Weighted clusters for the transverse-field Ising ferromagnet on the bilayer deltoidal trihexagonal lattice, J = (−1, −1, −1, −1, −1), h = 3.5

Spins 1/2 with Pauli matrices X, Y, Z sit on the infinite bilayer deltoidal trihexagonal lattice. Its 2D cell has twelve sites (A1, A2, B1 to B6, C1 to C4), and B3(1,0) is B3 shifted by (1,0) cells. Each cell's 30 bonds form five symmetry classes:
class 1, J₁ = −1: A1–B3, A1–B3(1,0), A1–B4, A1–B4(1,−1), A1–B6, A1–B6(0,−1), A2–B1, A2–B1(1,−1), A2–B2, A2–B2(1,0), A2–B5, A2–B5(0,−1) (in a layer, making separate nets)
class 2, J₂ = −1: B1–C1, B1–C2, B2–C1, B2–C2(0,−1), B3–C3(0,−1), B3–C4, B4–C3, B4–C4, B5–C1(1,0), B5–C2, B6–C3, B6–C4(1,0) (in a layer, making separate nets)
class 3, J₃ = −1: B1–B4, B2–B3, B5–B6 (rungs, making dimers)
class 4, J₄ = −1: A1–A2 (rungs, making dimers)
class 5, J₅ = −1: C1–C4, C2–C3 (rungs, making dimers)
H = Σ J ZᵢZⱼ − h Σ Xᵢ counts each bond once, with h = 3.5. Bound the ground-state energy per site, e.

Bounds are rounded outwards (lower ones down, upper ones up). Unless stated otherwise, gaps and percentages come from the printed numbers.

Let z₁, z₂, z₃, z₄, z₅ be the means of ⟨ZZ⟩ over each class and x(A), x(B), x(C) those of ⟨X⟩ over each letter's sites. Then e = −z₁ − z₂ − 0.25 z₃ − (1/12)z₄ − (1/6)z₅ − (7/12)x(A) − 1.75 x(B) − (7/6)x(C). A site's X term anticommutes with its half of its bonds, of norm 3.5 at an A site, 2.5 at a B site and 2 at a C site. Their squares add, so e ≥ −(1/6)√(3.5² + 3.5²) − (1/2)√(3.5² + 2.5²) − (1/3)√(3.5² + 2²) ≥ −4.3193.

Any state bounds e from above. These repeat a unit along the given cell vectors, perhaps with commuting or disjoint gates on top, so that interval arithmetic can evaluate them on the infinite lattice.
optimized unit | repeated by | e ≤
twelve unentangled spins | (1,0) (0,1) | −3.7502
twelve spins with 30 commuting gates exp(−iθSᶻSᶻ), one a bond, in local axes | (1,0) (0,1) | −3.7866
one 12-site cluster | (1,0) (0,1) | −3.7762
one 12-site cluster joined by three 4-site gates | (1,0) (0,1) | −3.7874

For Anderson's cluster bound, spread one cell's total couplings, −12 for z₁, −12 for z₂, −3 for z₃, −1 for z₄, −2 for z₅, −7 for x(A), −21 for x(B) and −14 for x(C), over the matching terms in a cluster, to make an operator W. Averaged over its symmetry copies, ⟨W⟩ = 12e in the ground state, so e ≥ λ/12 for its lowest eigenvalue λ. The weights can be tuned, and other terms added with weights that cancel over equivalent places, since neither changes that average. These are five of 33 clusters tried with tuned weights, each the best trade-off of bound and simplicity in its size range, except III, picked as a weaker contrast:
I, a square with four of its ten neighbours: B1, B4, C3, C2, A1, A2, A1(−1,1), A2(−1,1)
II, a class-3 bond with its eight neighbours: B1, B4, C1, C2, C3, C4, A1, A2, A1(−1,1), A2(−1,1)
III, a square with six of its 16 neighbours: A1, A2, B1, B4, B1(1,−1), B4(1,−1), C1, C2, C3, C4
IV, a class-2 bond with its seven neighbours and two further sites: B1, C1, B4, C4, C2, B2, B5(−1,0), A2, A2(−1,1), A1, A1(−1,1)
V, a class-3 bond with its eight neighbours and four further sites: B1, B4, C1, C2, C3, C4, A1, A2, A1(−1,1), A2(−1,1), B1(1,−1), B1(−1,1), B4(1,−1), B4(−1,1)

The table has certified lower bounds on e, with the number of free weights in brackets. The gap is from a row's best bound to the best trial state's energy, relative to that energy's magnitude, 3.7874.
cluster | sites | bonds by class | equal weights | tuned weights | added pair terms | added three-site terms | gap | seconds
I | 8 | 4+2+1+2+1 | −3.9007 | none free | none free | none free | 3.0% | <0.1
II | 10 | 4+4+1+2+2 | −3.8575 | none free | none free | none free | 1.9% | 0.1
III | 10 | 4+4+2+1+2 | −3.9406 | −3.8834 (3) | −3.8819 (10) | −3.8817 (42) | 2.5% | 1
IV | 11 | 6+5+1+2+1 | −3.9330 | −3.8408 (10) | −3.8287 (53) | not run | 1.1% | 10
V | 14 | 8+4+3+2+2 | −3.9749 | −3.8395 (3) | −3.8382 (10) | not run | 1.3% | 22
On IV, tuned weights close 63% of the gap from −3.9330 and added pair terms 8.3%.

Number the sites of IV from 1 to 11. Each row's terms share its weight evenly.
for | terms | equal weight | mean in a ground state of that W | tuned weight
z₁ | 1–8, 1–9 | −4 | 0.582 | −8.7
z₁ | 3–10, 3–11 | −4 | 0.494 | −1.6
z₁ | 6–8, 7–9 | −4 | 0.434 | −1.7
z₂ | 1–2 | −2.4 | 0.525 | −5
z₂ | 1–5 | −2.4 | 0.332 | −2.5
z₂ | 2–6, 2–7 | −4.8 | 0.398 | −3.7
z₂ | 3–4 | −2.4 | 0.415 | −0.8
z₃ | 1–3 | −3 | 0.545 | −3
z₄ | 8–10, 9–11 | −1 | 0.468 | −1
z₅ | 2–4 | −2 | 0.394 | −2
x(A) | 8, 9 | −3.5 | 0.691 | −5.9
x(A) | 10, 11 | −3.5 | 0.797 | −1.1
x(B) | 1 | −5.25 | 0.650 | −14.5
x(B) | 3 | −5.25 | 0.712 | −3.8
x(B) | 6, 7 | −10.5 | 0.867 | −2.7
x(C) | 2 | −14/3 | 0.739 | −10.2
x(C) | 4 | −14/3 | 0.862 | −2
x(C) | 5 | −14/3 | 0.935 | −1.8
Equal weights let x(B) be 0.650 on site 1 but 0.867 on the equivalent site 6. Tuning gives these two terms the weights −15 and −1.4, and both means become 0.791 in a mixture of the tuned W's lowest states. With these rounded weights, interval Cholesky factorization proves W ≥ −46.0904, so e ≥ −3.8409. The table's −3.8408 comes from a separate certificate, with the weights tuned to seven decimals.

That optimum still tells apart operators that the lattice makes equivalent. Added terms equalize the sets (a), (b) and (c) in turn, each the best of up to four tried, using seven of the 43 further free weights.
set | added terms | mean just before its turn | weight
(a) | Z₁Z₁₀, Z₁Z₁₁ | 0.372 | −1.8
(a) | Z₃Z₈, Z₃Z₉ | 0.409 | 1.1
(a) | Z₆Z₁₀, Z₇Z₁₁ | 0.427 | 0.7
(b) | Y₁Y₄ | −0.011 | 0.4
(b) | Y₂Y₃ | −0.025 | 0.1
(b) | Y₃Y₅ | −0.062 | −0.2
(b) | Y₄Y₆, Y₄Y₇ | −0.077 | −0.3
(c) | Z₂Z₁₀, Z₂Z₁₁ | 0.325 | −0.8
(c) | Z₄Z₈, Z₄Z₉ | 0.349 | 0.2
(c) | Z₅Z₁₀, Z₅Z₁₁ | 0.373 | 0.6
The 18 earlier weights are now −10.1, −0.2, −1.7, −5.4, −2.7, −3.8, −0.1, −3, −1, −2, −6.1, −0.9, −17.7, −1.1, −2.2, −11.5, −1.1, −1.4. With this rounding, W ≥ −46.0206, so e ≥ −3.8351, a gain of 0.0058. With unrounded weights, the three steps bring 52%, 23% and 25% of the gain. The table's −3.8287 comes from a separate certificate, with all 53 free weights tuned to seven decimals.

The best lower bound is the table's entry for IV with added pair terms, whose certificate isn't printed. So −3.8287 ≤ e ≤ −3.7874, which is 0.0372 to 0.0785 below the unentangled state's −3.7502. Quantum Monte Carlo on 768 sites at temperature 1/10 gives an uncertified −3.7923 ± 0.0012, 88% of the way from the lower bound to the upper.
uncertified mean | optimum of cluster IV | best trial state | difference × coefficient in e
z₁ | 0.4683 | 0.5386 | −0.0703
z₂ | 0.3674 | 0.4189 | −0.0515
z₃ | 0.4074 | 0.4791 | −0.0179
z₄ | 0.4887 | 0.6291 | −0.0117
z₅ | 0.3327 | 0.3758 | −0.0072
x(A) | 0.7397 | 0.6108 | 0.0752
x(B) | 0.7847 | 0.7360 | 0.0852
x(C) | 0.8488 | 0.8151 | 0.0393
The last column adds up to 0.0411, which differs from cluster IV's gap of 0.0413 owing to rounding.

Retuning cluster IV, without added terms, at other values of h gives these bounds, beside some of its uncertified means:
h | e ≥ | x(A) | x(B) | x(C)
0.5 | −2.5260 | 0.07 | 0.10 | 0.12
1.5 | −2.7348 | 0.22 | 0.31 | 0.38
2.5 | −3.1622 | 0.42 | 0.53 | 0.62
4.5 | −4.7176 | 0.91 | 0.91 | 0.95
5.5 | −5.6628 | 0.96 | 0.95 | 0.97
7.5 | −7.6106 | 0.98 | 0.98 | 0.99
Used as a trial state at another h, the original ground state has energy e + (−(1/6)x(A) − 0.5 x(B) − (1/3)x(C))(h − 3.5), which can't be below that row's bound. Since e ≤ −3.7874, h = 4.5 gives (1/6)x(A) + 0.5 x(B) + (1/3)x(C) ≤ (−4.7176 + 3.7874)/(−1) ≤ 0.931 and h = 2.5 gives (1/6)x(A) + 0.5 x(B) + (1/3)x(C) ≥ (−3.1622 + 3.7874)/1 ≥ 0.625.